Solvable potentials from below for a linear-plus-cubic potential on the line

(a) A particle on the line has H = −d²/dx² + V with V = 9|x|³ + 2|x| (ħ²/2m = 1). E₀ < E₁ < … are its levels among odd states. Bound the first levels from below, each by its own solvable potential, and enclose the spacing E₁ − E₀.
(b) As in (a), with V = 9|x|³ + 9|x|.

Bounds are rounded outwards (lower ones down, upper ones up). Percentages and bounds on E₁ − E₀ come from the rounded numbers as printed.

(a) Writing ψ = xf(|x|) makes f a radial function in 3 dimensions, with ∇²f = f″ + 2f′/x and weight x². Below, x stands for |x|.

By the min–max principle, V ≥ V₀ + C everywhere puts each level at least C above the matching level of V₀. The best V₀ can differ for each n.

Level n = 0. The harmonic potential V₀ = 100x²/9 has levels eₙ = (10/3)(4n + 3). Since
  V − V₀ + 1 = 9x³ − 100x²/9 + 2x + 1 = (x − 3/4)²(9x + 7/18) + 2(x − 5/8)² + x/48 ≥ 0
min–max gives E₀ ≥ 10 − 1 = 9.

Level n = 1. The harmonic potential V₀ = 121x²/9 has levels eₙ = (11/3)(4n + 3). Since
  V − V₀ + 127/50 = 9x³ − 121x²/9 + 2x + 127/50 = (x − 9/10)²(9x + 101/360) + (99/40)(x − 29/30)² ≥ 0
min–max gives E₁ ≥ 77/3 − 127/50 = 3469/150.

Level n = 2. The harmonic potential V₀ = 16x² has levels eₙ = 4(4n + 3). Since
  V − V₀ + 16/3 = 9x³ − 16x² + 2x + 16/3 = 9x(x − 7/6)² + 5(x − 41/40)² + 77/960 ≥ 0
min–max gives E₂ ≥ 44 − 16/3 = 116/3.

Upper bounds. The eigenvalues of H on any two-dimensional subspace, its Ritz values, lie above E₀ and E₁ in turn. Take φ = x² e^(−5x) and the orthogonal χ = (x − 7/10)φ. Matrix elements are taken as (g, Hh) = ∫(g′h′ + Vgh). Averaging over the normalized φ², ⟨xⁿ⁺¹⟩/⟨xⁿ⟩ = (n + 7)/10, so ⟨1/x²⟩ = 10/3, ⟨1/x⟩ = 5/3, ⟨x⟩ = 7/10, ⟨x²⟩ = 14/25, ⟨x³⟩ = 63/125, ⟨x⁴⟩ = 63/125 and ⟨x⁵⟩ = 693/1250. Then
  (φ, Hφ) = ⟨9x³ + 2x + 25 − 20/x + 4/x²⟩ = 567/125 + 7/5 + 25 − 100/3 + 40/3 = 1367/125
  (φ, Hχ) = ⟨9x⁴ − 63x³/10 + 2x² + 118x/5 − 85/2 + 20/x − 14/(5x²)⟩ = 567/125 − 3969/1250 + 28/25 + 413/25 − 85/2 + 100/3 − 28/3 = 313/625
  (χ, Hχ) = ⟨9x⁵ − 63x⁴/5 + 641x³/100 + 111x²/5 − 3201x/50 + 225/4 − 91/(5x) + 49/(25x²)⟩ = 6237/1250 − 3969/625 + 40383/12500 + 1554/125 − 22407/500 + 225/4 − 91/3 + 98/15 = 24223/12500
  ‖χ‖² = ⟨x² − 7x/5 + 49/100⟩ = 14/25 − 49/50 + 49/100 = 7/100
The Ritz values solve (E − 1367/125)(E − 24223/875) = 391876/109375, so E₀ ≤ 16896/875 − √((7327/875)² + 391876/109375) < 10.8 and E₁ ≤ 16896/875 + √((7327/875)² + 391876/109375) < 27.9.

So 9.0 ≤ E₀ ≤ 10.8 and 23.1 ≤ E₁ ≤ 27.9, which gives 12.3 ≤ E₁ − E₀ ≤ 18.9. Numerically (not certified) the levels are 9.54, 24.61 and 41.43, so the lower bounds 9.0, 23.1 and 38.6 miss by 3.6%, 10% and 19% of the first spacing.

(b) Level n = 0. The harmonic potential V₀ = 441x²/25 has levels eₙ = (21/5)(4n + 3). Since
  V − V₀ = 9x³ − 441x²/25 + 9x = 9x(x − 1)² + 9x²/25 ≥ 0
min–max gives E₀ ≥ 63/5.

Level n = 1. The harmonic potential V₀ = 11236x²/625 has levels eₙ = (106/25)(4n + 3). Since
  V − V₀ = 9x³ − 11236x²/625 + 9x = 9x(x − 1)² + 14x²/625 ≥ 0
min–max gives E₁ ≥ 742/25.

Level n = 2. The harmonic potential V₀ = 81x²/4 has levels eₙ = (9/2)(4n + 3). Since
  V − V₀ + 23/8 = 9x³ − 81x²/4 + 9x + 23/8 = 9x(x − 5/4)² + (9/4)(x − 9/8)² + 7/256 ≥ 0
min–max gives E₂ ≥ 99/2 − 23/8 = 373/8.

Upper bounds. Take φ = x² e^(−6x) and the orthogonal χ = (x − 7/12)φ. Averaging over the normalized φ², ⟨xⁿ⁺¹⟩/⟨xⁿ⟩ = (n + 7)/12, so ⟨1/x²⟩ = 24/5, ⟨1/x⟩ = 2, ⟨x⟩ = 7/12, ⟨x²⟩ = 7/18, ⟨x³⟩ = 7/24, ⟨x⁴⟩ = 35/144 and ⟨x⁵⟩ = 385/1728. Then
  (φ, Hφ) = ⟨9x³ + 9x + 36 − 24/x + 4/x²⟩ = 21/8 + 21/4 + 36 − 48 + 96/5 = 603/40
  (φ, Hχ) = ⟨9x⁴ − 21x³/4 + 9x² + 123x/4 − 51 + 20/x − 7/(3x²)⟩ = 35/16 − 49/32 + 7/2 + 287/16 − 51 + 40 − 56/5 = −17/160
  (χ, Hχ) = ⟨9x⁵ − 21x⁴/2 + 193x³/16 + 51x²/2 − 1199x/16 + 225/4 − 91/(6x) + 49/(36x²)⟩ = 385/192 − 245/96 + 1351/384 + 119/12 − 8393/192 + 225/4 − 91/3 + 98/15 = 3119/1920
  ‖χ‖² = ⟨x² − 7x/6 + 49/144⟩ = 7/18 − 49/72 + 49/144 = 7/144
The Ritz values solve (E − 603/40)(E − 9357/280) = 2601/11200, so E₀ ≤ 6789/280 − √((321/35)² + 2601/11200) < 15.07 and E₁ ≤ 6789/280 + √((321/35)² + 2601/11200) < 33.44.

So 12.60 ≤ E₀ ≤ 15.07 and 29.68 ≤ E₁ ≤ 33.44, which gives 14.61 ≤ E₁ − E₀ ≤ 20.84. Numerically (not certified) the levels are 13.610, 30.368 and 48.363, so the lower bounds 12.60, 29.68 and 46.62 miss by 6.0%, 4.1% and 10% of the first spacing.